Dipole sum rules for the m = 0 state of planar hydrogen, and the bounds that they give

In atomic units and the continuum, H = −½∇² − 1/r in the plane, and ψ is its nodeless state with m = 0, of energy E = −2. The operator W = x + iy raises its angular momentum by 1. Let w be the weights of the normalized Wψ on the levels of H, continuum included, and ω their energies above E, in units of 2|E|. From the sums t_k = Σw/ωᵏ, bound this channel's mean excitation energy I, defined by t₋₁ ln I = Σwω ln ω; and X = Σww′/(ω + ω′), this channel's dispersion sum for two such systems. Bounds are rounded outwards. Widths are taken from the printed bounds; other table entries, intermediate steps and diagnostics use unrounded values.

With s = 2r, the reduced radial function of Wψ is g = s^(3/2) e⁻ˢ, with the moments ⟨s⁻²⟩ = 2/3, ⟨s⁻¹⟩ = 2/3, ⟨s⟩ = 2, ⟨s²⟩ = 5 and ⟨s³⟩ = 15. In its channel, K = (H − E)/(2|E|) acts as K sʲg = [(j + 1)sʲ⁻¹ − ½j(j + 2)sʲ⁻²]g. Its lowest levels are ω₁ = ½(1 − (1/3)²) = 4/9 and ω₂ = ½(1 − (1/5)²) = 12/25, and the continuum starts at ½. Since Kg = g/s, t₋₁ = 2/3 and t₋₂ = 2/3.

Inverse powers stay polynomial (Dalgarno–Lewis). Matching from the top power down gives K⁻¹g = (3/4 + s/2)g, K⁻²g = (17/16 + 17s/24 + s²/6)g and K⁻³g = (349/192 + 349s/288 + 49s²/144 + s³/24)g. So t₁ = 3/4 + 1 = 7/4, t₂ = ‖K⁻¹g‖²/‖g‖² = 9/16 + 3/2 + 5/4 = 53/16, and likewise t₃ = 1261/192, t₄ = 30917/2304 and t₅ = 773869/27648. All sums to t₁₈ take 28 ms in exact arithmetic. They are moments in u = 1/ω, which lies between 0 and 9/4. Gauss's rule with k free nodes matches 2k moments, and Radau's, with one more node fixed, matches 2k + 1. If a function's next derivative keeps one sign, so does the error of either.

For I, −ln u has positive even derivatives, so Gauss's rule for the weights wω is too low. Those of −u ln u are negative, so the rule for wω² is too high. One node each gives t₋₁/t₀ = 2/3 ≤ I ≤ t₋₂/t₋₁ = 1. Two nodes are the roots of 3/2 − 11u/4 + u² and of 3/4 − 9u/4 + u². They put 0.2667 at 0.7500 and 0.4000 at 2.000 in the first case, and 0.3914 at 0.4069 and 0.2753 at 1.843 in the second.
k | last sum used | lower | upper | width/I
1 | t₀ | 0.66 | 1.00 | 45%
2 | t₂ | 0.740 | 0.779 | 5.1%
3 | t₄ | 0.752 | 0.764 | 1.6%
4 | t₆ | 0.7561 | 0.7605 | 0.58%
5 | t₈ | 0.7574 | 0.7595 | 0.28%
6 | t₁₀ | 0.7579 | 0.7591 | 0.16%
The closed-form spectrum gives I = 0.758641 to six digits (uncertified).

For X, the kernel uu′/(u + u′) has negative even derivatives in each variable, so Gauss's rule for w is too high. That for wω, with the kernel u²u′²/(u + u′), is too low. One node each gives 1/(2t₋₁) = 3/4 ≤ X ≤ t₁/2 = 7/8. Two nodes for w are the roots of 25/12 − 37u/12 + u², with 0.3077 at 1.000 and 0.6923 at 2.083. So X ≤ 0.3077²×0.50000 + 2×0.3077×0.6923×0.67568 + 0.6923²×1.0417 ≈ 0.8345. For wω they are 0.2667 at 0.7500 and 0.4000 at 2.000.
k | last sum used | lower | upper | width/X
1 | t₁ | 0.750 | 0.875 | 15%
2 | t₃ | 0.8295 | 0.8345 | 0.60%
3 | t₅ | 0.83292 | 0.83315 | 0.028%
4 | t₇ | 0.833071 | 0.833084 | 0.0016%
5 | t₉ | 0.83307964 | 0.83308061 | 0.00012%
6 | t₁₁ | 0.83308021 | 0.83308033 | 1.4×10⁻⁵%
The closed-form spectrum gives X = 0.833080 to six digits (uncertified).